Ising model on the maple-leaf lattice, with J₁, J₁′, J₁″, J₂, J₂″ and J₃

The infinite maple-leaf lattice consists of the integer points (x, y) with x + 3y not divisible by 7, with metric R² = x² + xy + y². Each site has a spin σ = ±1, and H = Σ J σᵢσⱼ, counting each pair once, with couplings labelled by symmetry class.

class | R² | example | pairs per site
1 | 1 | (1,0) to (2,0) | 1
1′ | 1 | (1,0) to (0,1) | 1
1″ | 1 | (0,1) to (1,1) | 1/2
2 | 3 | (−1,0) to (0,1) | 1
2″ | 3 | (1,0) to (0,2) | 1/2
3 | 4 | (1,0) to (3,0) | 1

Bound the ground-state energy per site, E₀, for (J₁, J₁′, J₁″, J₂, J₂″, J₃) = (3, 1, 1, −1, 1, 1), (4, −2, 1, 1, 1, 1), (−12, −2, 11, 13, −6, −11), (8, 4, 7, 4, −2, 5) and (4, −4, −2, 1, 1, −2).

With spatial averages C = ⟨σᵢσⱼ⟩, the energy per site is E = J₁C₁ + J₁′C₁′ + (1/2)J₁″C₁″ + J₂C₂ + (1/2)J₂″C₂″ + J₃C₃. An inequality that holds in every state of a small cluster can be averaged over all the cluster's symmetry images. That makes it a linear constraint on these moments in any configuration, periodic or not. Below, a, b, c, … are the values on a cluster's sites, in order, and brackets give the classes of their pairs. Each step adds a constraint that the last optimum violates, and minimizes E again. The steps were picked from a wider search, with the final certificate known.

For (3, 1, 1, −1, 1, 1), E = 3C₁ + C₁′ + (1/2)C₁″ − C₂ + (1/2)C₂″ + C₃. Term by term, E ≥ −7 at the moments (C₁, C₁′, C₁″, C₂, C₂″, C₃) = (−1, −1, −1, 1, −1, −1).
On the equilateral triangle a (1,0), b (2,0), c (1,1) [all pairs in class 1], ⟨(a+b+c)²⟩ = 3 + 6C₁ ≥ 1, as the sum is odd, so L₁ = 1 + 3C₁ ≥ 0. It was −2 at the last optimum; now linear programming gives E ≥ −5 at (−1/3, −1, −1, 1, −1, −1).
On the right triangle a (1,0), b (2,0), c (0,2) [ab in class 1; ac in 2″; bc in 3], (a+b+c)² ≥ 1 gives L₂ = 1 + C₁ + C₂″ + C₃ ≥ 0. It was −4/3; now E ≥ −13/3 at (−1/3, −1, −1, 1, 1/3, −1).
On (1,0), (0,1), (1,1) [ac in 1; ab in 1′; bc in 1″], (a+b+c)² ≥ 1 gives L₃ = 1 + C₁ + C₁′ + C₁″ ≥ 0. It was −4/3; now E ≥ −11/3 at (−1/3, −1, 1/3, 1, 1/3, −1).
On (0,1), (1,1), (0,3) [ab in 1″; bc in 2; ac in 3], (a−b+c)² ≥ 1 gives L₄ = 1 − C₁″ − C₂ + C₃ ≥ 0. It was −4/3; now E ≥ −3 at (−1/3, −1, 1/3, 1, −1, 1/3).
The certificate is E + 3 = (1/2)L₁ + (1/2)L₂ + L₃ + (1/2)L₄ + (1/2)(1 − C₂), in which no term is negative. From above, a search of periodic cells suggests σ = −1 only where x − 4y ≡ 1, 4, 5, 10, 13, 16, 17, 19, 20 mod 21 (18-site cell). Per cell 12 of 18, 6 of 18, 9 of 9, 0 of 18, 3 of 9 and 18 of 18 pairs are antiparallel, and the moments are (−1/3, 1/3, −1, 1, 1/3, −1), so E₀ = −3.
Relative to the ordering energy (a uniformly random configuration’s energy minus this one’s), 3, the gap went 133%, 67%, 44%, 22%, 0, and dropping one constraint reopens it to 33% (L₁), 22% (L₂), 44% (L₃) or 22% (L₄). The simpler choice of σ = −1 only where 2x − y ≡ 1, 2, 5, 6, 10, 11 mod 14 (12-site cell) has moments (−1/3, −1, 1/3, 1, 1/3, 1/3), so the certificate's nonzero term is L₂ = 4/3, and it lies (1/2)·(4/3) = 2/3 above the lower bound.

For (4, −2, 1, 1, 1, 1), E = 4C₁ − 2C₁′ + (1/2)C₁″ + C₂ + (1/2)C₂″ + C₃. With L₁ to L₄, E ≥ −17/3 at (−1/3, 1, −1, −1, 1/3, −1).
On (1,0), (−1,1), (0,1) [ac, bc in 1′; ab in 2], (a+b−c)² ≥ 1 gives L₅ = 1 − 2C₁′ + C₂ ≥ 0. It was −2; now E ≥ −11/3 at (−1/3, 1, −1, 1, 1/3, −1).
On (1,0), (2,0), (3,0) [ab in 1; bc in 1′; ac in 3], (a−b+c)² ≥ 1 gives L₆ = 1 − C₁ − C₁′ + C₃ ≥ 0. It was −2/3, but (−1/3, 1/3, −1, −1/3, 1/3, −1) still reaches −11/3.
On the sites of L₄, (a+b+c)² ≥ 1 gives L₇ = 1 + C₁″ + C₂ + C₃ ≥ 0. It was −4/3; now E ≥ −31/9 at (−1/3, 7/9, −1, 5/9, −1/9, −5/9).
On the sites of L₃, (b+c−a)² ≥ 1 gives L₈ = 1 − C₁ − C₁′ + C₁″ ≥ 0. It was −4/9; now E ≥ −10/3 at (−1/3, 2/3, −2/3, 1/3, 0, −2/3).
The certificate is E + 10/3 = (4/3)L₁ + (1/2)L₂ + (3/4)L₅ + (1/4)L₆ + (1/4)L₇ + (1/4)L₈. Take σ = −1 only where 4x + 5y ≡ 1, 4, 5, 8, 11, 12, 16, 17, 20, 23, 24, 27 mod 28 (24-site cell). Per cell 16 of 24, 4 of 24, 10 of 12, 8 of 24, 6 of 12 and 20 of 24 pairs are antiparallel, which matches the optimum, so E₀ = −10/3.
Relative to the ordering energy, 10/3, the gap went 70%, 10%, 10%, 3.3%, 0, and dropping one constraint reopens it to 80% (L₁), 15% (L₂), 40% (L₅), 3.3% (L₆), 10% (L₇) or 3.3% (L₈). For general couplings the multipliers are (4J₁ − 2J₁′ + J₁″ − 4J₂ − 3J₂″ + 2J₃)/12 on L₁, J₂″/2 on L₂, (4J₂ + J₂″ − 2J₁′ − J₁″ − 2J₃)/8 on L₅, (6J₃ − 2J₁′ − J₁″ − 4J₂ − 3J₂″)/8 on L₆, (2J₁′ + J₁″ + 4J₂ − J₂″ + 2J₃)/8 on L₇ and (3J₁″ + J₂″ − 2J₁′ − 4J₂ − 2J₃)/8 on L₈. Varying J₁′ alone, the proof holds for −3 ≤ J₁′ ≤ −1. Below −3 the structure is beaten by σ = −1 only where 2x − y ≡ 1, 2, 3, 11, 12, 13 mod 14 (12-site cell), with moments (−1/3, 1, −1/3, 1, −1/3, −1/3). Above −1 it is beaten by σ = −1 only where 2x − y ≡ 1, 2, 3 mod 7 (6-site cell), with moments (−1/3, 1/3, −1, −1/3, −1, 1/3).

For (−12, −2, 11, 13, −6, −11), E = −12C₁ − 2C₁′ + (11/2)C₁″ + 13C₂ − 3C₂″ − 11C₃. With L₁ to L₈, E ≥ −85/2 at (1, −1, −1, −1, 1, 1).
On (1,−1), (−1,0), (0,1) [all pairs in class 2], (a+b+c)² ≥ 1 gives L₉ = 1 + 3C₂ ≥ 0. It was −2; now E ≥ −203/6 at (1, −1, −1, −1/3, 1, 1).
On the sites of L₆, (b+c−a)² ≥ 1 gives L₁₀ = 1 − C₁ + C₁′ − C₃ ≥ 0. It was −2; now E ≥ −149/6 at (1/3, 1/3, −1/3, −1/3, 1, 1).
On the sites of L₂, (a+b−c)² ≥ 1 gives L₁₁ = 1 + C₁ − C₂″ − C₃ ≥ 0. It was −2/3; now E ≥ −70/3 at (2/3, 1/3, 0, −1/3, 1, 2/3).
On (1,0), (0,1), (0,2) [bc in 1; ab in 1′; ac in 2″], (a+b−c)² ≥ 1 gives L₁₂ = 1 − C₁ + C₁′ − C₂″ ≥ 0. It was −1/3; now E ≥ −139/6 at (5/9, 1/3, −1/9, −1/3, 7/9, 7/9).
On a (0,2), b (0,1), c (1,−1), d (2,0) [ab in 1; bc in 2; cd in 2″; da in 3], one of a = b, b ≠ c, c = d, d = a must fail. Their failure rates obey (1 − C₁)/2 + (1 + C₂)/2 + (1 − C₂″)/2 + (1 − C₃)/2 ≥ 1, or L₁₃ = 2 − C₁ + C₂ − C₂″ − C₃ ≥ 0. It was −4/9; now E ≥ −137/6 at (1/3, 1/3, −1/3, −1/3, 1/3, 1).
The certificate is E + 137/6 = (9/4)L₅ + (11/2)L₈ + (10/3)L₉ + 8L₁₀ + (9/4)L₁₁ + (3/4)L₁₃. Take σ = −1 only where 2x − y ≡ 1, 2, 3, 4, 5, 6, 9, 11, 13, 22, 24, 26 mod 28 (24-site cell). Per cell 8 of 24, 8 of 24, 8 of 12, 16 of 24, 4 of 12 and 0 of 24 pairs are antiparallel, which matches the optimum, so E₀ = −137/6.
Relative to the ordering energy, 137/6, the gap went 86%, 48%, 8.8%, 2.2%, 1.5%, 0, and dropping one constraint reopens it to 19% (L₈), 29% (L₉), 22% (L₁₀) or 1.5% (L₁₃). Dropping just L₅ or L₁₁ costs nothing. As C₁′ = 1/3 − (1/2)L₅ + (1/6)L₉, any configuration within ε of E₀ has 1/3 − (2/9)ε ≤ C₁′ ≤ 1/3 + (1/20)ε.

For (8, 4, 7, 4, −2, 5), E = 8C₁ + 4C₁′ + (7/2)C₁″ + 4C₂ − C₂″ + 5C₃. With L₁ to L₁₃, E ≥ −73/6 at (−1/3, −1, 1/3, −1/3, 1/3, −1).
On the sites of L₆, (a+b+c)² ≥ 1 gives L₁₄ = 1 + C₁ + C₁′ + C₃ ≥ 0. It was −4/3; now E ≥ −55/6 at (−1/3, −1/3, −1/3, −1/3, 1, −1/3).
On (1,0), (2,1), (0,2) [bc in 2; ab in a further class 2′, with R² = 3; ac in 2″], (b+c−a)² ≥ 1 gives 1 + C₂ − C₂″ − C₂′ ≥ 0. On (0,1), (2,1), (1,3) [bc in 2; ab in a further class 3′, with R² = 4; ac in a further class 4′, with R² = 7], (b+c−a)² ≥ 1 gives 1 + C₂ − C₃′ − C₄′ ≥ 0. On a (2,0), b (0,1), c (1,1), d (2,1), e (0,2) [ac, be in 1; cd, ce in 1′; ad, bc in 1″; de in 2; ab in 2′; ae in 3; bd in 3′], ⟨(a+b+c+d+e)²⟩ = 5 + 4C₁ + 4C₁′ + 4C₁″ + 2C₂ + 2C₃ + 2C₂′ + 2C₃′ ≥ 1, so 2 + 2C₁ + 2C₁′ + 2C₁″ + C₂ + C₃ + C₂′ + C₃′ ≥ 0. On a (2,0), b (0,1), c (1,1), d (0,2), e (0,3) [ac, bd in 1; cd, de in 1′; bc in 1″; ce in 2; ab in 2′; ad, be in 3; ae in 4′], ⟨(a+b+c+d+e)²⟩ = 5 + 4C₁ + 4C₁′ + 2C₁″ + 2C₂ + 4C₃ + 2C₂′ + 2C₄′ ≥ 1, so 2 + 2C₁ + 2C₁′ + C₁″ + C₂ + 2C₃ + C₂′ + C₄′ ≥ 0. Adding these four with weights 2, 1, 1 and 1 cancels C₂′, C₃′ and C₄′ and leaves L₁₅ = 7 + 4C₁ + 4C₁′ + 3C₁″ + 5C₂ − 2C₂″ + 3C₃ ≥ 0. It was −4/3; now E ≥ −103/12 at (−1/3, −1/6, −1/2, 0, 1, −1/2).
On the sites of L₂, (b+c−a)² ≥ 1 gives L₁₆ = 1 − C₁ − C₂″ + C₃ ≥ 0. It was −1/6; now E ≥ −257/30 at (−1/3, −1/5, −7/15, −1/15, 13/15, −7/15).
The certificate is E + 257/30 = (41/30)L₁ + (2/5)L₃ + (7/4)L₇ + (9/5)L₁₄ + (9/20)L₁₅ + (1/10)L₁₆. Take σ = −1 only at (1,−3), (1,−2), (2,−2), (3,−2), (4,−2), (−1,−1), (0,−1), (4,−1), (−3,0), (1,0), (5,0), (6,0), (−2,1), (0,1), (2,1), (3,1), (6,1), (−2,2), (0,2), (3,2), (−3,3), (1,3), (3,3), (−2,4), (−1,4), (0,4), (3,4), (4,4), (0,5), (1,5), with periods (7,−7), (8,2) (60-site cell). Per cell 40 of 60, 36 of 60, 22 of 30, 32 of 60, 2 of 30 and 44 of 60 pairs are antiparallel, which matches the optimum, so E₀ = −257/30.
Relative to the ordering energy, 257/30, the gap went 42%, 7.0%, 0.19%, 0, and dropping one constraint reopens it to 30% (L₁), 3.1% (L₃), 22% (L₇), 19% (L₁₄), 7.0% (L₁₅) or 0.19% (L₁₆). For general couplings the multipliers are (10J₁ − 12J₁′ + J₁″ − 4J₂ − 4J₂″ + 2J₃)/30 on L₁, (2J₁′ + 4J₁″ − 6J₂ − J₂″ − 2J₃)/10 on L₃, (J₁″ + J₂″ + 2J₃ − 2J₁′)/4 on L₇, (4J₁′ − 2J₁″ − 2J₂ + 3J₂″ + 6J₃)/10 on L₁₄, (2J₁′ − J₁″ + 4J₂ − J₂″ − 2J₃)/20 on L₁₅ and (J₁″ + 2J₃ − 2J₁′ − 4J₂ − 4J₂″)/10 on L₁₆. Varying J₃ alone, the proof holds for 9/2 ≤ J₃ ≤ 7.

For (4, −4, −2, 1, 1, −2), E = 4C₁ − 4C₁′ − C₁″ + C₂ + (1/2)C₂″ − 2C₃. With L₁ to L₁₆, E ≥ −47/6 at (−1/3, 1, 1, 1, −1, 1).
On the sites of L₆, (a+b−c)² ≥ 1 gives L₁₇ = 1 + C₁ − C₁′ − C₃ ≥ 0. It was −4/3; now E ≥ −31/6 at (−1/3, 1/3, 1, −1/3, −1, 1/3).
On the sites of L₃, (a−b+c)² ≥ 1 gives L₁₈ = 1 + C₁ − C₁′ − C₁″ ≥ 0. It was −2/3; now E ≥ −9/2 at (−1/3, 1/3, 1/3, −1/3, −1, 1/3).
On (1,0), (2,1), (0,2) [bc in 2; ab in 2′; ac in 2″], (a+b+c)² ≥ 1 gives 1 + C₂ + C₂″ + C₂′ ≥ 0. On (0,1), (2,1), (1,3) [bc in 2; ab in 3′; ac in 4′], (b+c−a)² ≥ 1 gives 1 + C₂ − C₃′ − C₄′ ≥ 0. On a (2,0), b (0,1), c (1,1), d (2,1), e (0,2) [ac, be in 1; cd, ce in 1′; ad, bc in 1″; de in 2; ab in 2′; ae in 3; bd in 3′], ⟨(b+d+e−a−c)²⟩ = 5 + 4C₁ − 4C₁′ − 4C₁″ + 2C₂ − 2C₃ − 2C₂′ + 2C₃′ ≥ 1, so 2 + 2C₁ − 2C₁′ − 2C₁″ + C₂ − C₃ − C₂′ + C₃′ ≥ 0. On a (2,0), b (0,1), c (1,1), d (0,2), e (0,3) [ac, bd in 1; cd, de in 1′; bc in 1″; ce in 2; ab in 2′; ad, be in 3; ae in 4′], ⟨(a−b+c−d+e)²⟩ = 5 + 4C₁ − 4C₁′ − 2C₁″ + 2C₂ − 4C₃ − 2C₂′ + 2C₄′ ≥ 1, so 2 + 2C₁ − 2C₁′ − C₁″ + C₂ − 2C₃ − C₂′ + C₄′ ≥ 0. Adding these four with weights 2, 1, 1 and 1 cancels C₂′, C₃′ and C₄′ and leaves L₁₉ = 7 + 4C₁ − 4C₁′ − 3C₁″ + 5C₂ + 2C₂″ − 3C₃ ≥ 0. It was −4/3; now E ≥ −61/14 at (−1/3, 3/7, 5/21, −1/7, −19/21, 5/21).
The certificate is E + 61/14 = (3/14)L₁ + (2/7)L₂ + (13/28)L₅ + (55/28)L₁₇ + (19/28)L₁₈ + (3/28)L₁₉. Take σ = −1 only at (4,−3), (5,−3), (−4,−2), (−3,−2), (1,−2), (2,−2), (3,−2), (4,−2), (2,−1), (−3,0), (−1,0), (2,0), (4,0), (5,0), (6,0), (−1,1), (0,1), (1,1), (2,1), (3,1), (5,1), (0,2), (2,2), (−3,3), (−1,3), (0,3), (1,3), (2,3), (3,3), (6,3), (−3,4), (−2,4), (0,4), (3,4), (5,4), (−3,5), (0,5), (2,5), (−3,6), with periods (10,−1), (1,9) (78-site cell). Per cell 52 of 78, 22 of 78, 15 of 39, 44 of 78, 37 of 39 and 30 of 78 pairs are antiparallel, and the moments are (−1/3, 17/39, 3/13, −5/39, −35/39, 3/13), so −61/14 ≤ E₀ ≤ −113/26. The gap, (3/28)·(4/39) = 1/91, comes from L₁₉ = 4/39. The search did not close it.
Relative to the ordering energy, 113/26, the gap went 80%, 19%, 3.5%, 0.25%, and dropping one constraint widens it to 3.5% (L₁), 0.98% (L₂), 11% (L₅), 50% (L₁₇), 13% (L₁₈) or 3.5% (L₁₉). The simpler choice of σ = −1 only at (0,−3), (1,−3), (0,−2), (3,−2), (2,−1), (4,−1), (−5,0), (−3,0), (−2,0), (1,0), (2,0), (3,0), (4,0), (5,0), (−5,1), (−4,1), (−2,1), (0,1), (2,1), (2,2), (5,2), (7,2), (0,3), (1,3), (2,3), with periods (9,−3), (3,6) (54-site cell) has moments (−1/3, 13/27, 5/27, −1/27, −23/27, 5/27), so the certificate's nonzero term is L₁₉ = 20/27, and it lies (3/28)·(20/27) = 5/63 above the lower bound.

The searches whose results were kept took 0.8 s.